Replacing the long-range repulsion in the anion of divinyl ketone by a short-range lower bound

The neutral parent is C₅H₆O, with the SMILES C=CC(=O)C=C. Its six heavy atoms, numbered in that order, have one π orbital each, and the five bonds are 1–2–3–4, 5–6 and 3–5. The Hamiltonian is H = −t Σ hᵢⱼ + Σ εᵢnᵢ + U Σ nᵢ↑nᵢ↓ + Σ Vᵢⱼ(nᵢ − 1)(nⱼ − 1), where hᵢⱼ = Σσ (c†ᵢσ cⱼσ + h.c.) hops along a bond. Here t = 2.4 eV and U = 8 eV. The site energy εᵢ is −4 eV on oxygen 4, and 0 elsewhere. The geometry is idealized as flat, with bonds of 1.4 Å and 120° angles; 1–2–3–5 and 2–3–5–6 are trans. The last sum has each pair of atoms once. At r Å apart, Vᵢⱼ is the screened form U/(2√(1 + 0.6117r²)) rounded to 0.01 eV, which at the shortest distances gives 2.70 eV at 1.40 Å, 1.87 eV at 2.42 Å and 1.66 eV at 2.80 Å.

E₀ is the lowest energy of this finite Pariser–Parr–Pople model with seven π electrons. How much of the repulsion can a short-range model keep, while staying below it as an operator?

Bounds are rounded outwards (lower ones down, upper ones up), and the uniform repulsion W is rounded down. Errors come from the printed numbers.

Up to one-body terms the repulsion is ½Σᵢⱼ Vᵢⱼnᵢnⱼ, with Vᵢᵢ = U. Its rows for inequivalent atoms are:
atom 1: 8.00, 2.70, 1.87, 1.66, 1.31, 1.02
atom 2: 2.70, 8.00, 2.70, 1.87, 1.87, 1.31
atom 3: 1.87, 2.70, 8.00, 2.70, 2.70, 1.87
atom 4: 1.66, 1.87, 2.70, 8.00, 1.87, 1.66

Put xᵢ = nᵢ − ρᵢ, with ρ = (1.07, 1.05, 1.01, 1.75, 1.05, 1.07) rounded from the symmetry-averaged density of H's numerical ground state, so that Σxᵢ = 0; all eigenvalues below are on such neutral vectors. If V − W is positive semidefinite on them, dropping ½x·(V − W)x can only lower the energy. This is Onsager's argument, and it leaves the repulsion W and a one-body potential. The simpler model's ground state, tried in the full H, also gives an upper bound. A uniform on-site W can be as large as V's least eigenvalue, 4.720 eV, whose charge pattern is (0.20, −0.40, 0.70, −0.30, −0.40, 0.20). With W = 4.71 eV, the dropped term's mean in H's numerical ground state is spread over V's eigenvectors as follows.

eigenvalue v | ⟨x²⟩ along it | ½(v − 4.71)⟨x²⟩
4.720 | 0.5505 | 0.003
5.101 | 0.4907 | 0.096
5.811 | 0.3819 | 0.210
6.423 | 0.1845 | 0.158
8.009 | 0.1112 | 0.183

A small semidefinite program then chooses, for each of two ranges, a W that is positive semidefinite on neutral vectors and makes that mean nearly least, and V − W ⪰ 0 is checked exactly after rounding. The table has one entry of each symmetry class where some W isn't 0.

atom or pair | V | W on-site | W up to one bond
1 | 8.00 | 5.82 | 6.97
2 | 8.00 | 4.44 | 6.12
3 | 8.00 | 4.48 | 5.21
4 | 8.00 | 4.69 | 5.67
1–2 | 2.70 | 0 | 1.39
2–3 | 2.70 | 0 | 0.41
3–4 | 2.70 | 0 | 0.23

Each interacting model's energy is certified by Cholesky factorization in every spin sector, in about 0.02 s. The best determinant found gives −8.512 eV, which is 0.874 eV above the last row's upper bound. Errors are measured from that bound, as shares of this correlation energy.

W | largest eigenvalue of V − W | dropped term's mean in H's state | Σ⟨nᵢ↑nᵢ↓⟩ in the simpler model | E₀ ≥ | E₀ ≤ | lower bound's error
none (Hartree) | 8.01 | 4.698 | 2.00 | −15.718 | −7.499 | 724%
uniform on-site | 3.30 | 0.650 | 1.70 | −10.090 | −9.327 | 81%
on-site | 2.84 | 0.510 | 1.68 | −9.934 | −9.346 | 63%
up to one bond | 0.42 | 0.089 | 1.66 | −9.477 | −9.385 | 10%
all of V | 0.00 | 0.000 | 1.65 | −9.387 | −9.386 | –

Cutting V off in the fluctuations x, while keeping the one-body potential, isn't safe. Taking U alone or U and the bonds' Vᵢⱼ as W leaves least eigenvalues of −3.28 and −3.13 eV in V − W, and gives energies of about −7.488 and −9.229 eV, both above E₀.